Is there a gap in a four-state chain with the moves 00 ↔ 11 ↔ 31, 01 ↔ 02 and 22 ↔ 33?

Each site of an infinite chain has the states |0⟩, |1⟩, |2⟩, |3⟩, and H = Σhᵢ, where hᵢ acts on 2 consecutive sites as P₁ + P₂ + P₃ + P₄, with orthogonal projectors on
P₁: |00⟩ − 2|11⟩ + 2|31⟩
P₂: 3|01⟩ − |02⟩
P₃: 2|22⟩ − |33⟩
P₄: |12⟩
Bound Δ, the infimum of the positive spectrum over all finite defects and domain walls between zero-energy states.

All bounds are rounded outwards (lower ones down, upper ones up).

Up to period 3, the repeating patterns on which no term acts are 03, 23, 032 and 132.

On 3 sites, h₁+h₂ splits the strings on which it acts into connected classes:
000 011 021 031 110 310: [[20,−20,0,20,−20,20], [−20,121,−27,−40,0,0], [0,−27,9,0,0,0], [20,−40,0,40,0,0], [−20,0,0,0,40,−40], [20,0,0,0,−40,40]]/90, characteristic polynomial x³(x − 1)(405x² − 810x + 238), eigenvalues 0 (×3), (45 − √835)/45, 1, (45 + √835)/45
the 11 strings connected to 001: eigenvalues 0 (×3), 0.0498, 0.271, 0.778, 1 (×2), …
003 113 313 (and 1 more with this spectrum): [[1,−2,2], [−2,4,−4], [2,−4,4]]/9, eigenvalues 0 (×2), 1
010 020 (and 5 more with this spectrum): [[9,−3], [−3,1]]/10, eigenvalues 0, 1
012 022 033: [[19,−3,0], [−3,9,−4], [0,−4,2]]/10, characteristic polynomial (x − 1)(50x² − 100x + 1), eigenvalues (10 − 7√2)/10, 1, (10 + 7√2)/10
120 (and 3 more with this spectrum): 1
122 133: [[9,−2], [−2,1]]/5, characteristic polynomial 5x² − 10x + 1, eigenvalues (5 − 2√5)/5, (5 + 2√5)/5
222 233 332: [[8,−2,−2], [−2,1,0], [−2,0,1]]/5, eigenvalues 0, 1/5, 9/5
223 322 333: [[4,0,−2], [0,4,−2], [−2,−2,2]]/5, eigenvalues 0, 4/5, 6/5

Lower bounds. Let εₘ be the least nonzero level of m consecutive terms with open ends. Terms more than 1 apart commute, so their products are ≥ 0, and ‖h‖ ≤ 1. Squaring the block and adding its translates, as Knabe did, then gives Δ ≥ (mεₘ − 1)/(m − 1), which no length below makes positive. A semidefinite program also looks for a γ for which H² − γH splits into positive m-term pieces and positive distant products, so Δ ≥ γ.
m | largest matrix | εₘ ≥ | in the class of | unknowns in the program | γ | seconds
2 | 11 | 0.0100 | 012 | 4 | fails (≈ −0.65) | 0.03
3 | 42 | 0.00262 | 0001 | 69 | fails (≈ −0.11) | 0.2
4 | 140 | 0.000261 | 00000 | – | not run | 0.1

Upper bounds. H maps a finite defect in such patterns only to other shapes and positions of it, and any positive level among these is at least Δ (z is the Bloch phase per step, tried at ±1). A search of hundreds of defects for low levels gave these examples:
- …3232 1 2323… cannot move. On it H = 1.
- …3232 13 3030… and …3232 122 0303… form a closed class, which stays in place. On it 5H = [[1,−2], [−2,9]]. Here the lowest level is (5 − 2√5)/5 ≤ 0.1056.
- …2323 3 3232… and …3232 2 2323… form a closed class, which travels in steps of 2. On it 5H = [[2,−2−2z⁻¹], [−2−2z,8]]. Its rank is 1 at z = 1, with null vector (2, 1), but 2 at z = −1. So a band rises continuously from zero, as about 0.32 times the squared change in wave number.

Hence Δ = 0, and no block of any length could give a positive bound.